Two fermions and an impurity in a one-dimensional trap

Two identical fermions A of mass 1 and an atom B of mass 4 move on a continuous line, each in a harmonic trap with ħ = ω = 1. Pairs repel by gδ(x − x′), with g(AB) = 1. E is the lowest level of odd parity of the internal motion, without the centre of mass's ½.

Bounds are rounded outwards (lower ones down, upper ones up). Gaps come from the printed numbers.

In mass-scaled coordinates this is a plane oscillator, where a pair of reduced mass μ makes a δ line of strength γ = g√μ: 1√(4/5) = 0.89443 for AB. Each ordering fills a wedge of angle φ, with cos²φ = (1/2) × (4/5)/1² = 2/5 (50.768°) for AAB and cos²φ = (4/5) × (4/5)/4² = 1/25 (78.463°) for ABA. Free levels are 2, 4, 4, 6, 6, 6, 8, 8, …, and hard cores on all three pairs give 1 + 180°/78.463° in ABA, so 2 ≤ E ≤ 3.295.

In the free state with (0, 1) quanta along and across AA, √π V = 2 × 0.89443 × 3/5 ≈ 1.073, so first order estimates 2 + 1.073/√π = 2.605.

Weinstein weakens each line by letting it act on only n Hermite modes. With G their free resolvent, each negative eigenvalue of 1/γ + G(ε) is a level lifted above ε. Take ε = 2.45 and the mode x exp(−x²/2), which leaves 0.95 for the motion across. On one line G = Γ(−0.225)/2Γ(0.275) = −0.8090. Between lines whose directions differ by θ, √π G = Σⱼ C(2j, j) 4⁻ʲ cos²ʲ⁻¹θ (cos²θ − 2j sin²θ)/(2j + 2 − ε):
AB and the other AB, θ = 180° − 78.463°: −√(1/25) × [−1/0.45 − (47/50)/1.55 − (57/1000)/3.55 − 0.00286/5.55 − 0.000134/7.55 + …], so the whole series gives G = 0.3211.
On the normalized difference of the AB modes, 1/γ + G = 1.1180 − 0.8090 − 0.3211 ≈ −0.012. Of one free level under 2.45, none can stay, so E ≥ 2.45. At 2.5, 0.144 lifts zero of one, too few.

Rayleigh–Ritz with polynomials in each wedge's polar coordinates gives upper bounds. Gaps are relative to the shift from 2, about 0.454.
n | trial functions | lower | upper | gap | time
1 | 4 | 2.453 | 2.500 | 10% | 40 ms
2 | 12 | 2.45391 | 2.45437 | 0.10% | 40 ms
4 | 40 | 2.453972 | 2.453984 | 0.0026% | 50 ms
8 | 84 | 2.4539808 | 2.4539826 | 0.00040% | 60 ms
16 | 180 | 2.45398228 | 2.45398259 | 6.8×10⁻⁵% | 0.099 s
So 2.45398228 ≤ E ≤ 2.45398259.

The same methods enclose the other low levels of this symmetry.
level | free | bounds (lower at n = 8) | all cores hard
second | 4 | [4.111049, 4.111050] | 1 + 180°/50.768° ≈ 4.546 in AAB
third | 4 | [4.407521, 4.407526] | 3 + 180°/78.463° ≈ 5.294 in ABA
fourth | 6 | [6.094127, 6.094129] | 3 + 180°/50.768° ≈ 6.546 in AAB
fifth | 6 | [6.358181, 6.358189] | 5 + 180°/78.463° ≈ 7.294 in ABA
sixth | 6 | [6.446087, 6.446089] | 1 + 540°/78.463° ≈ 7.882 in ABA

Scaling all couplings:
g(AB) | lower at n = 16 | upper
0.1 | 2.0587658 | 2.0587659
0.5 | 2.2612052 | 2.2612054
2 | 2.7048431 | 2.7048444
10 | 3.1446641 | 3.1446693